Casimir bounds for a Heisenberg magnet on a tree of eight sites

Site i has spin sᵢ and spin vector Sᵢ (ħ = 1). Enclose the lowest eigenvalue E₀ of
  (a) H = S₁·S₂ + S₂·S₃ + 2S₂·S₄ + S₄·S₅ + S₄·S₆ + 2S₆·S₇ + S₇·S₈, with all spins 3/2
  (b) H = 4S₁·S₂ + 4S₂·S₃ + 4S₂·S₄ + 4S₄·S₅ + S₄·S₆ + 4S₆·S₇ + 3S₇·S₈, with spin 3/2 on sites 1, 3, 4, 5 and 6; 2 on sites 2 and 8; 1 on site 7
  (c) H = S₁·S₂ + S₂·S₃ + S₂·S₄ + 2S₄·S₅ + S₄·S₆ + 2S₆·S₇ + S₇·S₈, with spin 1/2 on sites 1, 2, 3, 4, 6 and 8; 1 on sites 5 and 7
  (d) H = 3S₁·S₂ + S₂·S₃ + S₂·S₄ + S₄·S₅ + 3S₄·S₆ + S₆·S₇ + 3S₇·S₈, with all spins 1/2

Bounds are rounded outwards (lower ones down, upper ones up). Percentages come from the rounded numbers as printed.

(a) Giving each term its own lowest eigenvalue, E₀ ≥ −135/4. Larger blocks can do better, and the addition of angular momenta solves some of them.

If the spins of two groups of sites add up to p ≥ q, the scalar product of their spin vectors is at least −q(p + 1). Allowing stars (a site with some of its neighbours), write H as the sum of the left sides in
  S₆·S₇ ≥ −(3/2)·(5/2) = −15/4
  S₂·(S₁ + S₃ + S₄) ≥ −(3/2)·(11/2) = −33/4
  S₄·(S₂ + S₅ + S₆) ≥ −33/4
  S₇·(S₆ + S₈) ≥ −(3/2)·4 = −6
The shared terms add up: 1 + 1 = 2 for S₆·S₇, S₂·S₄. So E₀ ≥ −105/4 = −26.25.

For an upper bound, take the state with
  S₁ + S₃ + S₄ (spin 9/2) and S₂ + S₅ (spin 3) coupled to spin 3/2 down, with scalar product −33/2 and ⟨S₁ᶻ⟩ = ⟨S₃ᶻ⟩ = ⟨S₄ᶻ⟩ = −11/10, ⟨S₂ᶻ⟩ = ⟨S₅ᶻ⟩ = 9/10
  S₆ + S₈ (spin 3) and S₇ coupled to spin 3/2 up, with scalar product −6 and ⟨S₆ᶻ⟩ = ⟨S₈ᶻ⟩ = 6/5, ⟨S₇ᶻ⟩ = −9/10
In a group of sites at its largest spin p, Sᵢ acts as sᵢ/p times the group's spin, and an inner bond gives sᵢsⱼ. The moments follow from a rule: if spins p and q are coupled to total spin S with Sᶻ = S, the first has the mean z component [S(S+1) + p(p+1) − q(q+1)]/(2S + 2). A bond between separate factors of the state gives ⟨Sᵢᶻ⟩⟨Sⱼᶻ⟩. This gives ⟨H⟩ = −11/4 − 11/4 + 2·(−11/4) − 11/4 + (−11/10)·(6/5) + 2·(−3) − 3 = −24.07.

Hence −26.25 ≤ E₀ ≤ −24.07, a gap of 9.1% of the trial energy's depth below the spectrum's mean (at 0).

(b) Term by term, E₀ ≥ −367/4.

Allowing stars, write H as the sum of the left sides in
  3S₄·S₅ ≥ −3·(3/2)·(5/2) = −45/4
  S₆·S₇ ≥ −1·(5/2) = −5/2
  4S₂·(S₁ + S₃ + S₄) ≥ −4·2·(11/2) = −44
  S₄·(S₅ + S₆) ≥ −6
  3S₇·(S₆ + S₈) ≥ −3·1·(9/2) = −27/2
Here 3 + 1 = 4 for S₄·S₅; 1 + 3 = 4 for S₆·S₇. So E₀ ≥ −309/4 = −77.25.

For an upper bound, take the state with
  S₁ + S₃ + S₄ (spin 9/2) and S₂ + S₅ (spin 7/2) coupled to spin 1 up, with scalar product −77/4 and ⟨S₁ᶻ⟩ = ⟨S₃ᶻ⟩ = ⟨S₄ᶻ⟩ = 11/12, ⟨S₂ᶻ⟩ = −1, ⟨S₅ᶻ⟩ = −3/4
  S₆ + S₈ (spin 7/2) and S₇ coupled to spin 5/2 down, with scalar product −9/2 and ⟨S₆ᶻ⟩ = −135/98, ⟨S₇ᶻ⟩ = 5/7, ⟨S₈ᶻ⟩ = −90/49
This gives ⟨H⟩ = 4·(−11/3) + 4·(−11/3) + 4·(−11/3) + 4·(−11/4) + (11/12)·(−135/98) + 4·(−27/14) + 3·(−18/7) ≤ −71.6913.

Hence −77.25 ≤ E₀ ≤ −71.6913, a gap of 7.8% of the trial energy's depth below the spectrum's mean (at 0).

(c) Term by term, E₀ ≥ −8.

Allowing stars, write H as the sum of the left sides in
  S₄·S₅ ≥ −(1/2)·2 = −1
  S₆·S₇ ≥ −1
  S₂·(S₁ + S₃ + S₄) ≥ −(1/2)·(5/2) = −5/4
  S₄·(S₅ + S₆) ≥ −5/4
  S₇·(S₆ + S₈) ≥ −1·2 = −2
Here 1 + 1 = 2 for S₄·S₅, S₆·S₇. So E₀ ≥ −13/2 = −6.5.

For an upper bound, take the state with
  S₁ + S₃ (spin 1) and S₂ coupled to spin 1/2 down, with scalar product −1 and ⟨S₁ᶻ⟩ = ⟨S₃ᶻ⟩ = −1/3, ⟨S₂ᶻ⟩ = 1/6
  S₅ and S₄ coupled to spin 1/2 up, with scalar product −1 and ⟨S₄ᶻ⟩ = −1/6, ⟨S₅ᶻ⟩ = 2/3
  S₆ + S₈ (spin 1) and S₇ coupled to spin 0, with scalar product −2
This gives ⟨H⟩ = −1/2 − 1/2 + (1/6)·(−1/6) + 2·(−1) + 2·(−1) − 1 = −217/36 ≤ −6.0277.

Hence −6.5 ≤ E₀ ≤ −6.0277, a gap of 7.8% of the trial energy's depth below the spectrum's mean (at 0). Numerically (uncertified) E₀ ≈ −6.1790, so the lower bound has 68% of the slack.

(d) Term by term, E₀ ≥ −39/4.

Allowing stars, write H as the sum of the left sides in
  2S₁·S₂ ≥ −2·(1/2)·(3/2) = −3/2
  S₄·S₆ ≥ −(1/2)·(3/2) = −3/4
  3S₇·S₈ ≥ −3·(1/2)·(3/2) = −9/4
  S₂·(S₁ + S₃ + S₄) ≥ −5/4
  S₄·(S₅ + S₆) ≥ −1
  S₆·(S₄ + S₇) ≥ −1
Here 2 + 1 = 3 for S₁·S₂; 1 + 1 + 1 = 3 for S₄·S₆. So E₀ ≥ −31/4 = −7.75.

For an upper bound, take 5a − b, where a = (1,2)(3,5)(4,6)(7,8), b = (1,6)(2,3)(4,5)(7,8) are products of singlets (↑↓ − ↓↑)/√2. Between two of them, Sᵢ·Sⱼ is −3/4 or 3/4 times the overlap if their bonds link i to j in an odd or even number of steps, and otherwise 0. So
  ⟨a|H|a⟩ = (3/4)(−3 − 3 − 3) = −27/4
  ⟨a|b⟩ = −1/4, ⟨a|H|b⟩ = (−3/16)(−3 − 1 − 1 − 1 − 3 − 3) = 9/4
  ⟨b|H|b⟩ = (3/4)(−1 − 1 − 3) = −15/4
and ⟨H⟩ = [25·(−27/4) − 10·(9/4) − 15/4]/[25 − 10·(−1/4) + 1] = −130/19 ≤ −6.8421.

Hence −7.75 ≤ E₀ ≤ −6.8421, a gap of 13% of the trial energy's depth below the spectrum's mean (at 0). Numerically E₀ ≈ −6.9880, so the lower bound has 84% of the slack.